Finite-size gap criteria for a qutrit chain with a matrix-product ground state

On an infinite chain with the states |0⟩, |1⟩, |2⟩, Ω has amplitudes ⋯A(s₁)A(s₂)⋯, where
A(0) = [[1,2], [1,1]]
A(1) = [[1,1], [−1,−2]]
A(2) = [[1,2], [−2,1]]
In H = Σhᵢ, each h projects 2 adjacent sites on the kernel of their density matrix in Ω. Bound the bulk gap Δ.

All bounds are rounded outwards (lower ones down, upper ones up). The percentage width comes from the printed bounds, as does the percentage after “at least”, which is rounded down.

The entries of A(s₁)A(s₂) give the 2-site states that occur in Ω:
(1,1): 3|00⟩ − |01⟩ − 3|02⟩ + 2|10⟩ − |12⟩ + 3|20⟩ − |21⟩ − 3|22⟩
(1,2): 4|00⟩ − 3|01⟩ + 4|02⟩ + 3|10⟩ − |11⟩ + 3|12⟩ + 4|20⟩ − 3|21⟩ + 4|22⟩
(2,1): 2|00⟩ − |02⟩ − 3|10⟩ + |11⟩ + 3|12⟩ − |20⟩ − 3|21⟩ − 4|22⟩
(2,2): 3|00⟩ − |01⟩ + 3|02⟩ − 4|10⟩ + 3|11⟩ − 4|12⟩ − 3|20⟩ − 4|21⟩ − 3|22⟩
They span 4 of 9 dimensions. Products of length 2 span all 2×2 matrices and 3 sites have exactly 4 zero-energy states. So on any longer stretch those differ only by their end indices, and Ω is the infinite chain's only one. The range of h is the orthogonal complement, spanned by these vectors:
|00⟩ − |02⟩ − |20⟩ + |22⟩
|00⟩ − |01⟩ + |02⟩ − |10⟩ − 2|11⟩ + 2|21⟩ − |22⟩
2|01⟩ + |02⟩ + 2|10⟩ − |11⟩ − |20⟩ − |21⟩ − |22⟩
|00⟩ + 3|01⟩ + |02⟩ − |10⟩ + |11⟩ + 2|20⟩ + |21⟩
|00⟩ − |01⟩ + |10⟩ + 3|11⟩ + |12⟩ − |20⟩ + 2|21⟩

H² is H plus anticommutators, and only those of overlapping terms can be negative. Projectors obey {h₁,h₂} ≥ −c(h₁ + h₂), where c² is the largest eigenvalue x < 1 of h₁h₂. Its distinct blocks with such an x above 0:
On the 27 states connected to |000⟩ h₁ and h₂ have ranks 15 and 15; x = 0.426
So c ≤ 0.653: H² ≥ (1 − 2c)H has coefficient −0.306 and fails.

Finite-size criteria. Let εₘ be the least nonzero level of m consecutive terms. Here ε₅ ≥ 0.2710, so for weights wⱼ the translates of (Σwⱼhⱼ)² sum to at least ε₅(Σwⱼ)²H/5, by Cauchy–Schwarz. That sum counts the products of terms n apart with weight qₙ = Σwⱼwⱼ₊ₙ. Compared with q₁H², it lacks only products of commuting terms, which are ≥ 0, and h² = h bounds its excess.
Knabe's flat weights: w = (1, 1, 1, 1, 1), q = (5, 4, 3, 2, 1), so 4H² + H ≥ (5²/5)·0.2710H, and Δ ≥ 0.0887.
Gosset and Mozgunov's j(m + 1 − j): w = (5, 8, 9, 8, 5), q = (259, 224, 154, 80, 25), so 224H² + 35H ≥ (35²/5)·0.2710H, and Δ ≥ 0.140.

The transfer map E(X) = ΣA(s)XA(s)ᵀ is [[3,5,5,9], [−2,0,−3,2], [−2,−3,0,2], [6,1,1,6]] on X₁₁,X₁₂,X₂₁,X₂₂. From (x − 3)(x − 12)(x² + 6x + 25) = 0 its top eigenvalue is λ = 12, with left eigenvector L = [[86,39], [39,155]] and right R = diag(1, 1). The next in modulus is 5.00e^(±0.70πi), so the correlation length is 1.14.

One site has density matrix [[974,−324,392], [−324,713,24], [392,24,1205]]/2892. A single mode Σₓe^(ikx)(Oₓ − ⟨O⟩)Ω is orthogonal to Ω, so Δ is at most its energy f/S, where f and S are the Fourier sums over all x of ⟨O₀†HOₓ⟩ and of the connected Cₓ = ⟨O₀†Oₓ⟩. Cₓ and S come from unrounded values:
O | ⟨O⟩ | C₀, C₁, C₂ | f | k | S | Δ ≤
|0⟩⟨0| | 0.337 | 0.223, 0.0470, −0.0217 | 0.2657 + 0.1246 cos k | π/2 | 0.2705 | 0.983
|0⟩⟨1| | −27/241 | 0.234, −0.00846, −0.00619 | 0.2639 − 0.04558 cos k | π/3 | 0.2387 | 1.02
|0⟩⟨2| | 98/723 | 0.398, −0.0368, 0.0109 | 0.500 − 0.00804 cos k | π | 0.459 | 1.11
|1⟩⟨0| | −27/241 | 0.324, −0.00846, −0.00619 | 0.3999 − 0.004870 cos k | π/2 | 0.3388 | 1.19
|1⟩⟨1| | 0.247 | 0.186, −0.0204, 0.0151 | 0.2243 + 0.01179 cos k | π | 0.2608 | 0.815
|1⟩⟨2| | 2/241 | 0.417, 0.0114, −0.00944 | 0.553 + 0.0712 cos k | 2π/3 | 0.449 | 1.16
|2⟩⟨0| | 98/723 | 0.318, −0.0368, 0.0109 | 0.258 − 0.0328 cos k | 2π/3 | 0.373 | 0.736
|2⟩⟨1| | 2/241 | 0.246, 0.0114, −0.00944 | 0.1783 + 0.03081 cos k | 2π/3 | 0.2792 | 0.584
|2⟩⟨2| | 5/12 | 35/144, 0, 0 | 0.2819 + 0.03399 cos k | π | 35/144 | 1.02
Optimizing a plane wave of one tensor B that replaces the A's on 1, 2, 3, 4, 5 sites (8, 24, 72, 216, 648 parameters, 3 s) gives Δ ≤ 0.244, 0.2309, 0.2301, 0.2300, 0.2300 at k = 17π/24.

The lower bounds from each length follow. A semidefinite program also finds a γ for which H² − γH splits into positive m-term pieces and positive distant products, so Δ ≥ γ.
m | largest matrix | εₘ ≥ | Knabe | Gosset–Mozgunov | unknowns in the program | γ | seconds
2 | 27 | 0.3473 | none | none | 15 | fails (≈ −0.024) | 0.01
3 | 81 | 0.3073 | none | 0.0101 | 276 | 0.203 | 0.1
4 | 243 | 0.2836 | 0.0448 | 0.0995 | 3003 | 0.2235 | 10
5 | 729 | 0.2710 | 0.0887 | 0.140 | – | not run | 0.5

So 0.2235 ≤ Δ ≤ 0.2300, a width of 2.8% of the upper bound. The level ε₅ exceeds Δ by at least 17%.

Multiplying A(2) by t and rebuilding h gives these brackets, from γ on 3 terms and B on 4 sites:
t | correlation length | Δ
1/3 | 0.604 | 0.501 to 0.502
1/2 | 0.530 | 0.652 to 0.655
1 | 1.14 | 0.203 to 0.230
2 | 3.33 | 0 to 0.0155
3 | 6.92 | 0 to 0.00143